One proton and eight neutrons in the 0g9/2 shell with J = 0 and J = 9 pairing: bounds on the lowest I = 17/2, T = 7/2 level

One proton and eight neutrons occupy one j = 9/2 orbit, a finite basis of 20 states, as in the simplest model of ⁸⁹Nb on a ⁸⁰Zr core. In MeV,
H = −n₀ − 0.25 n₉,
where n_J counts the pairs of angular momentum J = 0, …, 9 (isospin 1 for even J, 0 for odd). Bound E, the lowest of the three levels with total spin I = 17/2 and isospin T = 7/2.

Bounds are rounded outwards (lower ones down, upper ones up), and the certificate's collected terms down. Gaps and percentages come from the printed numbers.

⟨H⟩ depends only on the mean n_J ≥ 0, so minimizing it under any conditions that every state obeys bounds E from below. There are 9·8/2 = 36 pairs, so E ≥ 36·(−1) = −36. Written as a sum over pairs, T² fixes Y = n₀ + n₂ + n₄ + n₆ + n₈ at T(T + 1)/2 + 3·9·7/8 = 63/2. Likewise I² fixes X = 2 n₁ + 6 n₂ + 12 n₃ + 20 n₄ + 30 n₅ + 42 n₆ + 56 n₇ + 72 n₈ + 90 n₉ at I(I + 1) + 9·7·j(j + 1) = 323/4 + 6237/4 = 1640. These sum rules give −15.48, at n₀ ≈ 14.35, n₈ ≈ 17.15 and n₉ = 9/2.

The square of the rank-k multipole operator (k = 2, …, 9) can't be negative. Recoupled into pairs, it is G_k = 9 + 2 Σ R_k(J) n_J ≥ 0, with R_k(J) = −10(−1)^J{9/2 9/2 J; 9/2 9/2 k} (a 6j symbol). The isovector one (k ≥ 1) is G′_k = 27 + 2 (Σ_(J even) − 3 Σ_(J odd)) R_k(J) n_J ≥ 0. The SO(5) quasi-spin Casimir gives n₀ = [(9 − v)(17 − v)/4 + t(t + 1) − 63/4]/10 at seniority v and reduced isospin t. State counting allows (v, t) = (3, 3/2) and (3, 1/2), with n₀ = 9/10 and 3/5, so 3/5 ≤ n₀ ≤ 9/10.

Of these 19 inequalities the minimum violates ten. Each step imposes the violated one that raises the bound most. Only the closest runners-up are named, and bounds come from the unrounded minima.
1. Imposing n₀ ≤ 9/10 gives E ≥ −2.03, at n₀ = 9/10, n₄ ≈ 2.28, n₆ = 623/22 and n₉ = 9/2. In its place, G₅ (which was −27) would give −5.19, G₃ (which was −34) would give −7.54 and G₉ (which was −20) would give −8.17.
2. G′₁ = 27 − (198 n₀ − 570 n₁ + 174 n₂ − 450 n₃ + 118 n₄ − 234 n₅ + 30 n₆ + 78 n₇ − 90 n₈ + 486 n₉)/99 is −8.19 there. Imposing G′₁ ≥ 0 gives E ≥ −1.89, at n₀ = 9/10, n₁ ≈ 0.576, n₆ ≈ 30.58, n₈ ≈ 0.0163 and n₉ ≈ 3.92. In its place, G₂ (which was −12) would give no gain, G₆ (which was −11) would give no gain and G₇ (which was −10) would give no gain.
3. G₂ = 9 + (66 n₀ + 58 n₁ + 43 n₂ + 23 n₃ + n₄ − 19 n₅ − 32 n₆ − 32 n₇ − 12 n₈ + 36 n₉)/33 is −13.6 there. Imposing G₂ ≥ 0 gains nothing, but moves the minimum to n₀ = 9/10, n₁ ≈ 0.576, n₂ ≈ 4.52, n₆ ≈ 20.63, n₈ ≈ 5.44 and n₉ ≈ 3.92.
4. G₆ = 9 + (858 n₀ + 130 n₁ − 416 n₂ − 160 n₃ + 328 n₄ + 104 n₅ − 365 n₆ + 247 n₇ − 75 n₈ + 9 n₉)/429 is −11.8 there. Imposing G₆ ≥ 0 gains nothing, but moves the minimum to n₀ = 9/10, n₁ ≈ 0.576, n₂ ≈ 1.32, n₄ ≈ 6.66, n₆ ≈ 16.14, n₈ ≈ 6.48 and n₉ ≈ 3.92.
5. G₇ = 9 − (43758 n₀ − 5746 n₁ − 21216 n₂ + 11424 n₃ + 11288 n₄ − 19176 n₅ + 12597 n₆ − 4603 n₇ + 927 n₈ − 81 n₉)/21879 is −4.36 there. Imposing G₇ ≥ 0 gains nothing, but moves the minimum to n₀ = 9/10, n₁ ≈ 0.576, n₂ ≈ 3.46, n₄ ≈ 5.96, n₆ ≈ 12.65, n₈ ≈ 8.53 and n₉ ≈ 3.92.
Now all 19 hold, and G₂ is no longer tight. For a certificate, subtract the conditions with rounded multipliers, collect terms, and give all 36 pairs the lowest coefficient:
H ≥ H − (9/10 − n₀) − 0.0176 G′₁ − 0.135 (Y − 63/2) + 0.00071 (X − 1640)
≥ 1.7129 − 0.0998 n₀ − 0.1000 n₁ − 0.0999 n₂ − 0.0715 n₃ − 0.0999 n₄ − 0.0203 n₅ − 0.0999 n₆ + 0.0536 n₇ − 0.0999 n₈ − 0.0997 n₉
≥ 1.7129 − 36·0.1000 ≥ −1.89.
Leaving out one group at a time, the linear program falls to −3.04 without seniority and to −2.03 without the G′_k, and can spare the even-rank G_k or the odd-rank G_k.

Trial states in this sector bound E from above. One of greatest G₂, with n_J ≈ 0.60, 0.25, 3.80, 0.89, 6.19, 0.42, 8.78, 1.09, 12.13, 1.85, gives E ≤ −1.06. The best I = 17/2, T = 7/2 vector in 9 determinants (20 ms), with n_J ≈ 0.90, 0.35, 3.31, 0.50, 6.17, 0.76, 9.18, 1.12, 11.94, 1.77, gives E ≤ −1.34. The best vector's excess of 0.55 MeV over −1.89 comes from the certificate's terms (multiplier times value in the unrounded state), led by 0.0176·16.6 for G′₁ (53%), 0.1536·1.12 for n₇ (31%), 0.0797·0.764 for n₅ (11%) and 0.0285·0.500 for n₃ (3%).

For O of the form a†a†a† (T1) or a†a†a (T2), the three-body terms of O†O + OO† ≥ 0 cancel, which leaves 49 matrix conditions on the n_J, of size ≤ 10. Another minimum of the linear program violates 21, above all T2 at rank 11/2 and isospin 1/2. That one implies −16 n₀ + 82 n₁ − 29 n₂ + 119 n₃ − 17 n₄ + 85 n₅ + 2 n₆ + 21 n₇ + 22 n₈ − 59 n₉ ≥ 0, where step 5 has −187, and this cut alone gives −1.70. With all 49, a minimum (uncertified) has n_J ≈ 0.90, 0.33, 4.06, 0.62, 6.36, 0.47, 8.35, 0.40, 11.83, 2.68.
conditions | E ≥ | gap | time
sum rules | −15.48 | 1414% | <1 ms
linear program | −1.89 | 55% | 2 ms
+ T1 | −1.82 | 48% | 30 ms
+ T2 | −1.58 | 24% | 80 ms
Gaps to the upper bound are shares of the 1 MeV spread of the pair energies. So −1.58 ≤ E ≤ −1.34 MeV, with the lower bound from the T2 row, whose own certificate isn't printed.

Nearby spins have these numbers of levels, two lower bounds and upper bound.
I | levels | linear program | + T1, T2 | E ≤
9/2 | 4 | −2.65 | −2.31 | −2.09
11/2 | 4 | −1.85 | −1.56 | −1.26
13/2 | 4 | −1.86 | −1.56 | −1.25
15/2 | 3 | −1.87 | −1.57 | −1.35
17/2 | 3 | −1.89 | −1.58 | −1.34
19/2 | 2 | −1.60 | −1.28 | −1.07
21/2 | 2 | −1.91 | −1.59 | −1.37
23/2 | 1 | −1.63 | −1.29 | −1.07
The lowest T = 7/2 level lies at or below −2.09. Run on all 13 possible spins, listed or not, the linear program proves that it has I = 9/2, the least bound among the rest being −1.91 at I = 21/2.